H in a magnetic field of 1.5 and in a cavity of radius 1.5, m = −1, odd in z: a lower bound from the local energy, built term by term

An electron moves at distance r from a charge 1 fixed at the origin, and at distance ρ from the z axis. A magnetic field of strength 1.5 is parallel to z. In the symmetric gauge, and with spin left out, it adds 1.5²/8 times the squared distance from the axis, and 1.5/2 times the angular momentum about it. A hard wall confines it to r ≤ 1.5. E is the lowest level with angular momentum −1 about the z axis that is odd in z. In atomic units
  H = −∇²/2 + V, with V = −1/r − 3/4 + 9ρ²/32.
A large variational calculation gives E ≈ 5.68926 (computed). The task is to prove a lower bound without a basis set.

The configurations are 0 ≤ ρ ≤ r ≤ 1.5. The lowest state is unique and has no nodes beyond those that its symmetry forces, so it is χ times a function of r and ρ, where χ = (x − iy)z. As ∇²χ = 0, ∇²(χf) = χΔf, where Δf = ∇²f + 2∇χ·∇f/χ. Then
  |∇r|² = 1, |∇ρ|² = 1, ∇r·∇ρ = ρ/r, Δr = 6/r, Δρ = 3/ρ.

The local energy of φ = χ exp(−S) is
  W = Hφ/φ = V + ΔS/2 − |∇S|²/2.
For any state ψ of this form, integration by parts gives ⟨ψ|H − W|ψ⟩ = ∫|∇ψ − ψ∇φ/φ|²/2 ≥ 0, so E ≥ inf W (Barta's inequality). Here S must be finite inside the region. It may have cusps, but no kink across a surface, which would add a delta function to W. W is concave in the coefficients of S, so optimizing them is a convex problem with one constraint for each configuration, and only a few constraints are active. Adding a multiple of f to S changes W at the rate Δf/2 − ∇S·∇f. It can raise the best bound by at most its coefficient times the sum of these rates, weighted by the active constraints' Lagrange multipliers. Limits are for ε → 0⁺. Where W diverges, the constraint is that its leading coefficient is not negative, and the rates are those of that coefficient. The rates use the printed coefficients. Multipliers and optimized values are only computed. The multipliers add up to 1, apart from those where W diverges, and negligible ones are left out. “Proved” means that W ≥ the bound, with its denominators cleared, was verified rigorously for all configurations by Bernstein subdivision. Proved bounds are rounded down, and the gaps and their percentages come from the bounds and E as printed.

Start with S = αr + β ln(2.25 − r²), for which
  W = (3α − 1)/r − 3/4 + 9ρ²/32 − 7β/(2.25 − r²) − 2βr²/(2.25 − r²)² − (α − 2βr/(2.25 − r²))²/2.
With β = −1 and α = 1.4, E ≥ 4.82 is proved, which leaves a gap of 0.87 to the computed E.
At the optimum, the active constraints are:
  (1) r = 1, ρ = 0 (along the axis): W = −0.5α² + 1.6αβ − 1.28β² + 3α − 6.88β − 1.75, multiplier 1
  (2) r = 1.5 − ε, ρ = 0 (at the wall, along the axis): ε²W → −β²/2 − β/2, multiplier 4.2
Constraint (1) lies on ρ = 0, where
  W = (3α − 1)/r − 3/4 − 28β/(9 − 4r²) − 32βr²/(9 − 4r²)² − (α − 8βr/(9 − 4r²))²/2.

Each new term comes from a scan of simple ones, with constants sized from the variational wave function. Every candidate in turn is added, with all the coefficients roughly optimized, and one is picked by how much of the gap it closes, with a penalty for a long Δf. The other candidates shown are sampled afterwards, favouring those that gain, but leaving out any that beat it or nearly tie. Pairs of the candidates shown are tried too, though some may be skipped. A pair is kept only if it looks clearly better than those tried that include the term picked and have no tiny coefficient. The search also tries dropping a term that it added earlier, or changing any constant in it. These tries are reported only when they are adopted.

Round 1. About 70 candidates are tried for a term γf, including these:
  f = rρ², Δf = 8r + 10ρ²/r.
  f = ρ⁴/(3 + r)², Δf = 24ρ²/(3 + r)² − 28ρ⁴/(r(3 + r)³) + 6ρ⁴/(3 + r)⁴.
  f = ρ⁴/(1 + r)², Δf = 24ρ²/(1 + r)² − 28ρ⁴/(r(1 + r)³) + 6ρ⁴/(1 + r)⁴.
  f = ρ⁶, Δf = 48ρ⁴.
  f = r³, Δf = 24r.
  f = r²/(1 + r²), Δf = 2(7 + 3r²)/(1 + r²)³.
  f = ρ²/(3 + r), Δf = 8/(3 + r) − 10ρ²/(r(3 + r)²) + 2ρ²/(3 + r)³.
With all the coefficients optimized again:
  f | rates at (1), (2) | weighted sum | best γ | bound
  rρ² | 4, 0 | 4 | 0.12 | 5.11
  ρ⁴/(3 + r)² | 0, 0 | 0 | no gain (meaning under about 1% of what is left to gain)
  ρ⁴/(1 + r)² | 0, 0 | 0 | no gain
  ρ⁶ | 0, 0 | 0 | no gain
  r³ | 3, 0 | 3 | 0.23 | 5.50
  r²/(1 + r²) | −0.25, 0 | −0.25 | −2.5 | 5.41
  ρ²/(3 + r) | 1, 0 | 1 | 0.17 | 5.00
Keep r³, so that S = αr + β ln(2.25 − r²) + γr³.
With γ = 0.23, β = −1 and α = 0.76, E ≥ 5.489 is proved, which leaves a gap of 0.20.
At the optimum, the active constraints are:
  (1) r = 0.86, ρ = 0 (along the axis): multiplier 0.84
  (2) r = 1.34, ρ = 0 (along the axis): multiplier 0.16

Round 2. About 60 candidates are tried for a term δf, including these:
  f = ln(2 + ρ²), Δf = 8/(2 + ρ²) − 4ρ²/(2 + ρ²)².
  f = rρ².
  f = ln(1 + r²), Δf = 14/(1 + r²) − 4r²/(1 + r²)².
  f = ln(0.3 + r), Δf = 6/(r(0.3 + r)) − 1/(0.3 + r)².
  f = ρ⁴/(0.3 + r²), Δf = 24ρ²/(0.3 + r²) − 30ρ⁴/(0.3 + r²)² + 8r²ρ⁴/(0.3 + r²)³.
  f = ρ²/(2 + ρ), Δf = 8/(2 + ρ) − 7ρ/(2 + ρ)² + 2ρ²/(2 + ρ)³.
  f = ρ⁶.
With all the coefficients optimized again:
  f | rates at (1), (2) | weighted sum | best δ | bound
  ln(2 + ρ²) | 2, 2 | 2 | 0.096 | 5.641
  rρ² | 3.4, 5.4 | 3.7 | 0.016 | 5.545
  ln(1 + r²) | 1.15, −5.53 | 0.081 | 0.40 | 5.528
  ln(0.3 + r) | 0.56, −3.6 | −0.11 | −0.19 | 5.517
  ρ⁴/(0.3 + r²) | 0, 0 | 0 | no gain
  ρ²/(2 + ρ) | 2, 2 | 2 | 0.12 | 5.638
  ρ⁶ | 0, 0 | 0 | no gain
Keep ln(2 + ρ²), so that S = αr + β ln(2.25 − r²) + γr³ + δ ln(2 + ρ²).
With δ = 0.1, γ = 0.224, β = −0.995 and α = 0.778, E ≥ 5.64 is proved, which leaves a gap of 0.049.
At the optimum, the active constraints are:
  (1) r = 0.86, ρ = 0.63 (at 47° to the axis): multiplier 0.84
  (2) r = 1.34, ρ = 1.04 (at 51° to the axis): multiplier 0.16

Round 3. About 60 candidates are tried for a term ηf, including these:
  f = rρ²/(0.3 + r²), Δf = 8r/(0.3 + r²) + 10ρ²/(r(0.3 + r²)) − 26rρ²/(0.3 + r²)² + 8r³ρ²/(0.3 + r²)³.
  f = r²/(3 + r²), Δf = 18(7 + r²)/(3 + r²)³.
  f = ρ²/(0.5 + ρ), Δf = 8/(0.5 + ρ) − 7ρ/(0.5 + ρ)² + 2ρ²/(0.5 + ρ)³.
  f = ρ, Δf = 3/ρ. It makes εW → 3η/2 at r = 0.5, ρ = ε, so η ≥ 0.
  f = ln(1 + r²).
  f = ρ⁴/(1 + r)⁴, Δf = 24ρ²/(1 + r)⁴ − 56ρ⁴/(r(1 + r)⁵) + 20ρ⁴/(1 + r)⁶.
  f = ρ⁴/(r³(3 + r)), Δf = 24ρ²/(r³(3 + r)) − 30ρ⁴/(r⁵(3 + r)) − 8ρ⁴/(r⁴(3 + r)²) + 2ρ⁴/(r³(3 + r)³).
The rates are left out, because not all their weighted sums are reliable.
With all the coefficients optimized again:
  f | best η | bound
  rρ²/(0.3 + r²) | 0.035 | 5.643
  r²/(3 + r²) | 0.92 | 5.677
  ρ²/(0.5 + ρ) | −0.0049 | 5.641
  ρ | no gain
  ln(1 + r²) | 0.41 | 5.675
  ρ⁴/(1 + r)⁴ | 0.059 | 5.644
  ρ⁴/(r³(3 + r)) | 0.0090 | 5.643
Keep r²/(3 + r²), so that S = αr + β ln(2.25 − r²) + γr³ + δ ln(2 + ρ²) + ηr²/(3 + r²).
With η = 0.9, δ = 0.1, γ = 0.229, β = −1 and α = 0.4073, E ≥ 5.6763 is proved, which leaves a gap of 0.013.
At the optimum, the active constraints are:
  (1) r = 1.18, ρ = 0.81 (at 43° to the axis): multiplier 0.56
  (2) r = 0.7, ρ = 0.61 (at 61° to the axis): multiplier 0.44
  (3) r = 1.5 − ε, ρ = 0 (at the wall, along the axis): ε²W → −β²/2 − β/2, multiplier 2.1

Round 4. About 60 candidates are tried for a term ζf, including these:
  f = ρ⁴/(0.3 + r), Δf = 24ρ²/(0.3 + r) − 14ρ⁴/(r(0.3 + r)²) + 2ρ⁴/(0.3 + r)³.
  f = ρ⁴/(1 + r)³, Δf = 24ρ²/(1 + r)³ − 42ρ⁴/(r(1 + r)⁴) + 12ρ⁴/(1 + r)⁵.
  f = ρ. It makes εW → 3ζ/2 at r = 0.5, ρ = ε, so ζ ≥ 0.
  f = ρ⁴/(3 + r)⁴, Δf = 24ρ²/(3 + r)⁴ − 56ρ⁴/(r(3 + r)⁵) + 20ρ⁴/(3 + r)⁶.
With all the coefficients optimized again:
  f | rates at (1), (2), (3) | weighted sum | best ζ | bound
  ρ⁴/(0.3 + r) | 0.70, 2.0, 0 | 1.3 | 0.0029 | 5.6799
  ρ⁴/(1 + r)³ | 0.091, 0.26, 0 | 0.17 | 0.032 | 5.6811
  ρ | −1.3, 0.80, +∞ | +∞ | no gain
  ρ⁴/(3 + r)⁴ | 0.0030, 0.0098, 0 | 0.0060 | 0.74 | 5.6806
Keep ρ⁴/(1 + r)³, so that S = αr + β ln(2.25 − r²) + γr³ + δ ln(2 + ρ²) + ηr²/(3 + r²) + ζρ⁴/(1 + r)³.
With ζ = 0.03, η = 0.92, δ = 0.089, γ = 0.229, β = −0.9998 and α = 0.402, E ≥ 5.6807 is proved, which leaves a gap of 0.0086.

So far, S = 0.402r − 0.9998 ln(2.25 − r²) + 0.229r³ + 0.089 ln(2 + ρ²) + 0.92r²/(3 + r²) + 0.03ρ⁴/(1 + r)³
gives E ≥ 5.6807. The gap is 0.98% of the first one. Optimized, all the terms give 5.6811, and leaving out one that was added earlier would give:
  without r³: 5.00
  without ln(2 + ρ²): 5.527
  without r²/(3 + r²): 5.642

The search went further. Those steps are left out, as each gained little or was not proved, but they did lead to a better bound. The best one proved is E ≥ 5.683, which leaves a gap of 0.0063, and comes from
  S = 0.3781r − ln(2.25 − r²) + 0.2315r³ + 0.034 ln(2 + ρ²) + 0.97r²/(3 + r²) + 0.02ρ⁴/(1 + r)³ + 0.0009 ln(0.1 + r² − ρ²) + 0.1ρ²/(3 + r²).